Ground-state bootstrap of coupled anharmonic modes

On the whole of ℝ³, with ħ = 1, H = ½(p_x² + p_y² + p_z²) + V and
  V = −x² + 0.25x⁴ + 0.5y² + y⁴ + 2z² + 0.1z⁴ − 0.5x²y + 0.1xy + 2xyz − 0.5xz.
Bound the ground energy E₀ on both sides.

Bounds, including derived ones, are rounded outwards (lower ones down, upper ones up). Widths, growth factors and percentages come from the printed numbers.

The partial derivatives of V are
  V_x = x³ − xy + 2yz − 2x + 0.1y − 0.5z
  V_y = 4y³ − 0.5x² + 2xz + 0.1x + y
  V_z = 0.4z³ + 2xy − 0.5x + 4z
Stationarity, ⟨[H, O]⟩ = 0, gives
  O = xp_x: ⟨p_x²⟩ = ⟨x⁴⟩ − ⟨x²y⟩ + 2⟨xyz⟩ − 2⟨x²⟩ + 0.1⟨xy⟩ − 0.5⟨xz⟩
  O = yp_y: ⟨p_y²⟩ = 4⟨y⁴⟩ − 0.5⟨x²y⟩ + 2⟨xyz⟩ + 0.1⟨xy⟩ + ⟨y²⟩
  O = zp_z: ⟨p_z²⟩ = 0.4⟨z⁴⟩ + 2⟨xyz⟩ − 0.5⟨xz⟩ + 4⟨z²⟩
  O = p_x: ⟨x³⟩ − ⟨xy⟩ + 2⟨yz⟩ − 2⟨x⟩ + 0.1⟨y⟩ − 0.5⟨z⟩ = 0
  O = p_y: 4⟨y³⟩ − 0.5⟨x²⟩ + 2⟨xz⟩ + 0.1⟨x⟩ + ⟨y⟩ = 0
So E₀ = ⟨ε⟩, with ε = 0.75x⁴ + 3y⁴ + 0.3z⁴ − 1.25x²y + 5xyz − 2x² + 0.2xy − xz + y² + 4z².

Every state has ⟨O†O⟩ ≥ 0, and the ground state also has ⟨O†[H, O]⟩ ≥ 0, as O cannot lower its energy. For O = ∂_x + W, with a polynomial W, these are ⟨P⟩ ≥ 0 and ⟨N⟩ ≥ 0, where
  P = xV_x + W² − W_x, N = ½V_xx − 2WV_x + 0.5|∇W|², and likewise in the other variables.

From below:
  O = ∂_x + 0.1 + 0.3x + 0.1y − 0.1z − 0.1xy − 0.1y² + 0.6yz: P₁ = x⁴ + 0.01x²y² + 0.02xy³ − 0.12xy²z + 0.01y⁴ − 0.12y³z + 0.36y²z² − 1.06x²y − 0.08xy² + 2.38xyz − 0.02y³ + 0.14y²z − 0.12yz² − 1.91x² + 0.14xy − 0.56xz − 0.01y² + 0.1yz + 0.01z² + 0.06x + 0.12y − 0.02z − 0.29
  O = ∂_y + 0.2 + 0.1x + 1.2y − 0.3x² + 0.4xz + 0.5y² + 0.1z²: P₂ = 0.09x⁴ − 0.24x³z − 0.3x²y² + 0.1x²z² + 0.4xy²z + 0.08xz³ + 4.25y⁴ + 0.1y²z² + 0.01z⁴ − 0.06x³ − 1.22x²y + 0.08x²z + 0.1xy² + 2.96xyz + 0.02xz² + 1.2y³ + 0.24yz² − 0.11x² + 0.34xy + 0.16xz + 2.64y² + 0.04z² + 0.04x − 0.52y − 1.16
  O = ∂_z + 0.1 − 0.1x + 1.7z + 0.6xy − 0.1y²: P₃ = 0.36x²y² − 0.12xy³ + 0.01y⁴ + 0.4z⁴ − 0.12x²y + 0.02xy² + 4.04xyz − 0.34y²z + 0.01x² + 0.12xy − 0.84xz − 0.02y² + 6.89z² − 0.02x + 0.34z − 1.69
  ε − 0.5P₁ − 0.5P₂ − 0.5P₃ = 0.205x⁴ + 0.12x³z − 0.035x²y² − 0.05x²z² + 0.05xy³ − 0.14xy²z − 0.04xz³ + 0.865y⁴ + 0.06y³z − 0.23y²z² + 0.095z⁴ + 0.03x³ − 0.05x²y − 0.04x²z − 0.02xy² + 0.31xyz − 0.01xz² − 0.59y³ + 0.1y²z − 0.06yz² − 0.995x² − 0.1xy − 0.38xz − 0.305y² − 0.05yz + 0.53z² − 0.04x + 0.2y − 0.16z + 1.57
This is 0.06 plus a sum of squares, whose exact Gram matrix has size 10.
Hence E₀ ≥ 0.06.

From above:
  O = ∂_x + 1.6x: N₄ = −3.2x⁴ + 3.2x²y − 6.4xyz + 7.9x² − 0.32xy + 1.6xz − 0.5y + 0.28
  O = ∂_y + 3.2y: N₅ = −25.6y⁴ + 3.2x²y − 12.8xyz − 0.64xy − 0.4y² + 5.62
  O = ∂_z + 2.2z: N₆ = −1.76z⁴ − 8.8xyz + 2.2xz − 17z² + 4.42
  −ε − 0.24N₄ − 0.15N₅ − 0.25N₆ − 0.04V_y − 0.01V_z = 0.018x⁴ + 0.84y⁴ + 0.14z⁴ + 0.002x²y + 0.656xyz − 0.16y³ − 0.004z³ + 0.124x² − 0.0472xy − 0.014xz − 0.94y² + 0.25z² + 0.001x + 0.08y − 0.04z − 2.0152
This equals −2.46 + vᵀGv, where the positive pivots of G's Gaussian elimination show that it is a sum of squares:
  v = (z², yz, y², x², z, y, x, 1), G = [0.14, 0, −0.267, 0, −0.002, 0.0209, 0, 0.116; 0, 0.534, 0, 0, −0.0209, −0.0318, 0.328, 0.002; −0.267, 0, 0.84, 0, 0.0318, −0.08, 0, −0.482; 0, 0, 0, 0.018, 0, 0.001, 0, −0.0424; −0.002, −0.0209, 0.0318, 0, 0.018, −0.002, −0.007, −0.02; 0.0209, −0.0318, −0.08, 0.001, −0.002, 0.024, −0.0236, 0.04; 0, 0.328, 0, 0, −0.007, −0.0236, 0.2088, 0.0005; 0.116, 0.002, −0.482, −0.0424, −0.02, 0.04, 0.0005, 0.4448], pivots ≈ 0.14, 0.53, 0.33, 0.018, 0.015, 0.014, 0.0037, 0.034
Hence E₀ ≤ 2.46.

Give weight 1 to x, y and z and weight 2 to each momentum. Both conditions, for all O up to a total weight, and stationarity, for products of two such O, form a semidefinite program in the moments. Its least and greatest ⟨H⟩ bound E₀, and its duals are checked exactly. The width between the bounds is relative to the zero-point energy, E₀ − min V ≈ 3.19.

constraints | free moments | lower | upper | width | seconds
⟨V⟩ with position moments only | 34 | −1.8539 | none | — | 0.02
weight 2, without ⟨O†[H, O]⟩ ≥ 0 | 28 | 0.30 | none | — | 0.02
weight 2 (13 operators) | 46 | 0.30 | 2.22 | 0.60 | 0.06
weight 3 (32 operators) | 134 | 1.251 | 1.66 | 0.13 | 1
weight 4 (71 operators) | 263 | 1.3330 | 1.45 | 0.037 | 21

Trial states give E₀ ≤ 1.47 (Hartree product) and E₀ ≤ 1.3356 (24 oscillator states a variable). The bootstrap's upper bound passes the first at weight 4.

With constraints left out at weight 3, each bound's distance from the opposite end of the best interval, [1.3330, 1.3356], grows by the factor in brackets:

restriction | lower | upper
momenta appear in no product | 1.16 (×2.1) | 2.16 (×2.5)
⟨O†O⟩ only without momenta | −1.34 (×32) | 1.98 (×2.0)
no O of weight 3 acts on x | 0.54 (×9.4) | 1.79 (×1.4)
no O of weight 3 acts on y | 1.04 (×3.5) | 2.07 (×2.3)
no O of weight 3 acts on z | 1.22 (×1.4) | 1.78 (×1.4)

The same constraints bound other means. The further columns are uncertified.

mean of | certified at weight 3 | a loose optimum at weight 2, without ⟨O†[H, O]⟩ ≥ 0 | Hartree product state
x | [−1.3, 1.2] | −0.050 | −0.18
y | [0.08, 0.35] | 0.22 | 0.18
z | [−0.02, 0.10] | 0.11 | −0.0055
x² | [0.9, 2.3] | 2.63 | 1.38
y² | [0.28, 0.44] | 0.56 | 0.28
z² | [0.262, 0.351] | 0.43 | 0.24
xy | [−0.51, 0.30] | −0.25 | −0.033
yz | [−0.11, 0.14] | 0.024 | −0.0010
xz | [−0.18, 0.06] | −0.039 | 0.00098

The covariance of x and y is in [−1.0, 0.8], which leaves its sign open. A Gaussian with variances 0.31, 0.24 and 0.24, centred at (−1.1, 0.22, −0.02), gives E₀ ≤ 1.621, above the best upper bound by 8.9% of the zero-point energy. The harmonic approximation min V + ½Σω, with min V ≈ −1.854 and ω ≈ 1.28, 2.76, 3.73, gives 2.031, which is provably too high.